Free energy of a lattice gas with plaquette interactions

Each site of the infinite square lattice is empty (0) or occupied (1). Every 2×2 block has Boltzmann weight 2 with no particle, just a pair along x or just a diagonal pair; 1 with one particle, just a pair along y, three particles or four particles. Bound κ = lim Z^(1/N), where Z sums these weights on a rectangle of N sites with free boundaries. The free energy per site is −kT ln κ.

Bounds are rounded outwards (lower ones down, upper ones up), and the gaps between them come from the printed numbers.

Let λₙ and μₙ be the growth factors of Z per row on an open strip and on a cylinder, with rows of n sites along x. Building Z column by column instead uses a matrix S that is symmetric, because the weights are mirror symmetric. It is also positive semidefinite, by Schur's product theorem, since the matrix of weights between the left and right sides of a plaquette is. Rayleigh's principle for S, with half of a strip as trial vector, gives κ^(n−m) ≥ λₙ/λₘ for any m < n, and tr Sⁿ gives κⁿ ≤ μₙ (Calkin–Wilf).

Each growth factor is the top eigenvalue of a transfer matrix T. Rows equivalent under spatial symmetry form one class. Entry (i, j) sums the weights of all rows of class j that can follow one of class i.

Strip of 1, on 0, 1: T = [1 1; 1 1], so λ₁ = 2.
Strip of 2, on 00, 01, 11: T = [2 2 2; 1 3 1; 2 2 1] has the characteristic factor x³ − 6x² + 3x + 4, so λ₂ ≈ 5.2899.
Cylinder of 2, joined both ways round, on 00, 01, 11: T = [4 2 4; 1 5 1; 4 2 1] has the characteristic factor x³ − 10x² + 9x + 54, so μ₂ ≈ 8.0480.
Strip of 3, on 000, 001, 010, 011, 101, 111: T = [4 4 1 4 1 4; 2 3 2 5 1 2; 1 4 1 2 4 1; 2 5 1 2 2 1; 1 2 4 4 1 1; 4 4 1 2 1 1] maps (24, 19, 16, 17, 16, 18) to (344, 274, 232, 243, 228, 256), so 256/18 ≤ λ₃ ≤ 232/16. Numerically, λ₃ ≈ 14.343.
Cylinder of 3, on 000, 001, 011, 111: T = [8 6 6 8; 2 6 10 2; 2 10 5 1; 8 6 3 1] maps (19, 12, 11, 13) to (394, 246, 226, 270), so 246/12 ≤ μ₃ ≤ 270/13. Numerically, μ₃ ≈ 20.612.
Strip of 4, on 0000, 0001, 0010, 0011, 0101, 0110, 0111, 1001, 1011, 1111: T = [8 8 4 8 2 2 8 2 4 8; 4 6 5 4 3 4 10 2 3 4; 2 5 4 6 5 1 3 2 9 2; 4 4 6 10 3 1 3 1 5 2; 1 3 5 3 9 2 3 2 5 1; 2 8 2 2 4 1 2 8 4 1; 4 10 3 3 3 1 2 4 3 1; 2 4 4 2 4 8 8 2 2 2; 2 3 9 5 5 2 3 1 3 1; 8 8 4 4 2 1 2 2 2 1] maps (46, 37, 31, 32, 26, 28, 29, 30, 27, 31) to (1800, 1434, 1203, 1258, 1011, 1083, 1139, 1164, 1057, 1199), so 1199/31 ≤ λ₄ ≤ 1258/32. Numerically, λ₄ ≈ 38.980.
Cylinder of 4, on 0000, 0001, 0011, 0101, 0111, 1111: T = [16 16 16 2 16 16; 4 13 12 5 21 4; 4 12 20 4 10 2; 1 10 8 17 10 1; 4 21 10 5 6 1; 16 16 8 2 4 1] maps (19, 12, 11, 9, 10, 12) to (1042, 667, 600, 492, 555, 654), so 654/12 ≤ μ₄ ≤ 667/12. Numerically, μ₄ ≈ 55.067.
Cylinder of 5, on 00000, 00001, 00011, 00101, 00111, 01011, 01111, 11111: T = [32 40 40 10 40 10 40 32; 8 28 26 16 26 20 44 8; 8 26 24 18 40 13 21 4; 2 16 18 22 14 42 20 2; 8 26 40 14 20 14 12 2; 2 20 13 42 14 21 10 1; 8 44 21 20 12 10 7 1; 32 40 20 10 10 5 5 1] maps (56, 36, 32, 26, 29, 24, 27, 32) to (8276, 5382, 4787, 3854, 4332, 3552, 4033, 4709), so 4709/32 ≤ μ₅ ≤ 4787/32. Numerically, μ₅ ≈ 148.94.
Cylinder of 6, on 000000, 000001, 000011, 000101, 000111, 001001, 001011, 001111, 010101, 010111, 011011, 011111, 111111: T = [64 96 96 24 96 12 48 96 2 24 12 96 64; 16 60 56 33 56 12 64 56 5 41 20 92 16; 16 56 52 28 48 20 66 82 4 26 10 44 8; 4 33 28 42 32 12 68 28 17 77 17 41 4; 16 56 48 32 80 17 46 40 5 25 9 25 4; 4 24 40 24 34 12 80 24 8 34 66 40 4; 4 32 33 34 23 20 103 27 10 29 19 20 2; 16 56 82 28 40 12 54 24 4 14 10 14 2; 1 15 12 51 15 12 60 12 65 51 12 15 1; 4 41 26 77 25 17 58 14 17 23 8 11 1; 4 40 20 34 18 66 76 20 8 16 9 10 1; 16 92 44 41 25 20 40 14 5 11 5 8 1; 64 96 48 24 24 12 24 12 2 6 3 6 1] maps (55, 36, 32, 25, 29, 25, 23, 26, 19, 21, 21, 24, 28) to (22222, 14541, 12914, 10267, 11596, 10038, 9250, 10518, 7627, 8567, 8535, 9785, 11371), so 11596/29 ≤ μ₆ ≤ 10267/25. Numerically, μ₆ ≈ 404.30.

Each eigenvalue lies between a Rayleigh quotient and the largest ratio (Tv)ᵢ/vᵢ of a positive vector (Collatz–Wielandt), and what follows uses those enclosures unrounded, or the exact values. The table skips some odd n, takes the best m, and gives the least gap so far in ln κ over the estimated entropy, Δ ≈ 0.598 per site.
n | m | κ ≥ | κ ≤ | gap/Δ | time
2 | 1 | 2.6449 | 2.8369 | 12% | <0.01 s
3 | 2 | 2.7114 | 2.7419 | 1.9% | <0.01 s
4 | 3 | 2.7176 | 2.7241 | 0.40% | <0.01 s
5 | 4 | 2.7185 | 2.7203 | 0.11% | <0.01 s
6 | 5 | 2.71881 | 2.71927 | 0.028% | <0.01 s
8 | 7 | 2.718912 | 2.718953 | 0.0025% | <0.01 s
10 | 9 | 2.7189242 | 2.7189282 | 0.00025% | 0.01 s
12 | 11 | 2.71892566 | 2.71892607 | 2.5×10⁻⁵% | 0.03 s
14 | 13 | 2.718925840 | 2.718925885 | 2.8×10⁻⁶% | 0.2 s
15 | 14 | 2.718925856 | 2.718925871 | 9.2×10⁻⁷% | 0.4 s

The trial vector may also weight the states 0, 1 along each side of the strip: (6, 5) lifts √(λ₃/λ₁) from 2.6780 to 2.6884, and (5, 6) lifts √(λ₅/λ₃) from 2.71811 to 2.71848. Strips and cylinders with rows along y give 2.718924 ≤ κ ≤ 2.718936 up to n = 10.

Altogether 1.0002368964 ≤ ln κ ≤ 1.0002369020. With all weights raised to the powers 1 ∓ 0.0002, μ₁₄ gives κ ≤ 2.718707046 and κ ≤ 2.719144762. As ln κ is convex in that power, chords to κ ≥ 2.718925856 bound its slope, the mean log weight per site: 0.40239 ≤ ⟨ln w⟩ ≤ 0.40255. So the entropy has 0.59768 ≤ ln κ − ⟨ln w⟩ ≤ 0.59785.